Lattice gas on the rock-salt lattice, with a hard core, V₂, V₂′, ε_A and ε_B

The infinite rock-salt lattice consists of the integer points (x, y, z), of type A where x + y + z is even and B where it is odd, with metric R² = x² + y² + z². Each site has an occupation n = 0 or 1, and H = Σ V nᵢnⱼ, counting each pair once, with couplings labelled by symmetry class. No two particles may form a pair of class 1. A particle also costs ε_A on type A and ε_B on type B.

class | R² | example | pairs per site
1 | 1 | (0,0,0) to (1,0,0), A–B | 3
2 | 2 | (0,0,0) to (1,1,0), A–A | 3
2′ | 2 | (1,0,0) to (0,1,0), B–B | 3

Bound the least energy per site E₀ at each density θ from 0 to close packing, for (V₂, V₂′, ε_A, ε_B) = (3, 2, 0, 2), (6, 5, 0, 0) and (1, 1, 1, 0).

With spatial averages θ = ⟨n⟩ and P = ⟨nᵢnⱼ⟩, the energy per site is E = 3V₂P₂ + 3V₂′P₂′ + (1/2)ε_A θ_A + (1/2)ε_B θ_B. An inequality that holds in every state of a small cluster can be averaged over all the cluster's symmetry images. That makes it a linear constraint on these moments in any configuration, periodic or not. Below, a, b, c, … are the values on a cluster's sites, in order, and brackets give the classes of their pairs. Coexisting domains of two structures attain the chord between their points (θ, E). Kanamori's method proves a chord to be E₀ by writing E minus the chord as a sum of nonnegative terms. Overall θ = (θ_A + θ_B)/2.

For (3, 2, 0, 2), E = θ_B + 9P₂ + 6P₂′. A search of periodic cells suggests these structures, with moments (θ_A, θ_B, P₂, P₂′):
I: the empty lattice; (0, 0, 0, 0); θ = 0, E = 0
II: particles only at (0,0,0), with periods (2,0,0), (0,2,0), (0,0,2) (8-site cell, space group Pm-3m); (1/4, 0, 0, 0); θ = 1/8, E = 0
III: particles only at (0,0,0), (1,1,1), with periods (2,0,0), (0,2,0), (0,0,2) (8-site cell, space group Pm-3m); (1/4, 1/4, 0, 0); θ = 1/4, E = 1/4
IV: vacancies on type A and particles on type B; (0, 1, 0, 1); θ = 1/2, E = 7

Chord I–II is exact, as E = θ_B + 9P₂ + 6P₂′ ≥ 0.
On the regular tetrahedron a (0,0,0), b (1,1,0), c (1,0,1), d (0,1,1) [types AAAA; all pairs in class 2], the integer N = a+b+c+d has ⟨N⟩ = 4θ_A and ⟨N²⟩ = 4θ_A + 12P₂, so (N−1)(N−2) ≥ 0 gives L₁ = 1 − 4θ_A + 6P₂ ≥ 0.
Chord II–III is exact, as E − (2θ − 1/4) = (1/4)L₁ + (15/2)P₂ + 6P₂′ ≥ 0.
On the tetrahedron a (0,0,0), b (1,0,0), c (1,1,0), d (1,0,1) [types ABAA; ab, bc, bd excluded; ac, ad, cd in class 2], N = a+b+c+d has ⟨N⟩ = 3θ_A + θ_B and ⟨N²⟩ = 3θ_A + θ_B + 6P₂, so (N−1)(N−2) ≥ 0 gives L₂ = 1 − 3θ_A − θ_B + 3P₂ ≥ 0.
On the square a (0,0,0), b (1,0,0), c (0,1,0), d (1,1,0) [types ABBA; ab, ac, bd, cd excluded; ad in 2; bc in 2′], N = a+b+c+d has ⟨N⟩ = 2θ_A + 2θ_B and ⟨N²⟩ = 2θ_A + 2θ_B + 2P₂ + 2P₂′, so (N−1)(N−2) ≥ 0 gives L₃ = 1 − 2θ_A − 2θ_B + P₂ + P₂′ ≥ 0.
Chord III–IV is exact, as E − (27θ − 13/2) = (1/2)L₂ + 6L₃ + (3/2)P₂ ≥ 0.
On (1,0,0), (0,1,0) [types BB; in class 2′], L₄ = ⟨b(1−a)⟩ = θ_B − P₂′ ≥ 0.
On (0,0,0), (1,1,0) [types AA; in class 2], L₅ = ⟨a(1−b)⟩ = θ_A − P₂ ≥ 0.
Also 1/2 − θ = (1/2)L₃ + (1/2)L₄ + (1/2)L₅, so IV is close-packed.

So at chemical potential μ the ground state has θ = 1/8 for 0 < μ < 2 and θ = 1/4 for 2 < μ < 27. A linear program at fixed θ also bounds E₀, starting from the range that the one-site moments leave each term alone (Fréchet's inequalities). The table gives its bound at the θ of II, III and IV as larger clusters are admitted, and the worst gap there, relative to |E| = 7 of IV.

θ | 1/8 | 1/4 | 1/2 | gap
each term alone (Fréchet) | 0 | 0 | 1/2 | 93%
plus L on ≤ 4 sites | 0 | 1/4 | 7 | 0

For (6, 5, 0, 0), E = 18P₂ + 15P₂′. The candidates are:
I: θ = 0, E = 0
III: θ = 1/4, E = 0
IV: θ = 1/2, E = 15

Chord I–III is exact, as E = 18P₂ + 15P₂′ ≥ 0.
Chord III–IV is exact, as E − (60θ − 15) = 15L₃ + 3P₂ ≥ 0.
So θ = 1/4 for 0 < μ < 60. At θ = 1/2 the linear program's bound, with Fréchet's inequalities always kept, drops from 15 to 6 without L₃. No other single L matters there.

For (1, 1, 1, 0), E = (1/2)θ_A + 3P₂ + 3P₂′. The candidates are:
I: θ = 0, E = 0
V: particles only at (1,0,0), with periods (2,0,0), (0,2,0), (0,0,2) (8-site cell, space group Pm-3m); (0, 1/4, 0, 0); θ = 1/8, E = 0
III: θ = 1/4, E = 1/8
VI: particles only at (1,0,0), (0,1,0), (0,0,1), with periods (2,0,0), (0,2,0), (0,0,2) (8-site cell, space group Pm-3m); (0, 3/4, 0, 1/2); θ = 3/8, E = 3/2
IV: θ = 1/2, E = 3

Chord I–V is exact, as E = (1/2)θ_A + 3P₂ + 3P₂′ ≥ 0.
On the regular tetrahedron a (1,0,0), b (0,1,0), c (0,0,1), d (1,1,1) [types BBBB; all pairs in class 2′], N = a+b+c+d has ⟨N⟩ = 4θ_B and ⟨N²⟩ = 4θ_B + 12P₂′, so (N−1)(N−2) ≥ 0 gives L₆ = 1 − 4θ_B + 6P₂′ ≥ 0.
Chord V–III is exact, as E − (θ − 1/8) = (1/8)L₆ + 3P₂ + (9/4)P₂′ ≥ 0.
On the cube a (0,0,0), b (1,0,0), c (0,1,0), d (1,1,0), e (0,0,1), f (1,0,1), g (0,1,1), k (1,1,1) [types ABBABAAB], add these lines, whose means follow the arrows:
  −6(a + d + f + g) → −24θ_A
  −12(b + c + e + k) → −48θ_B
  ad + af + ag + df + dg + fg → 6P₂
  6(bc + be + bk + ce + ck + ek) → 36P₂′
Over 35 allowed states the least sum is −18, so L₇ = 3 − 4θ_A − 8θ_B + P₂ + 6P₂′ ≥ 0.
Chord III–VI is exact, as E − (11θ − 21/8) = (9/4)L₃ + (1/8)L₇ + (5/8)P₂ ≥ 0.
Chord VI–IV is exact, as E − (12θ − 3) = 3L₃ + (1/2)θ_A ≥ 0.
So θ = 1/8 for 0 < μ < 1, θ = 1/4 for 1 < μ < 11 and θ = 3/8 for 11 < μ < 12. At θ = 1/2 the linear program's bound drops from 3 to 111/44 without L₃. No other single L matters there.

The searches whose results were kept took 0.2 s, with candidate clusters and inequalities already listed.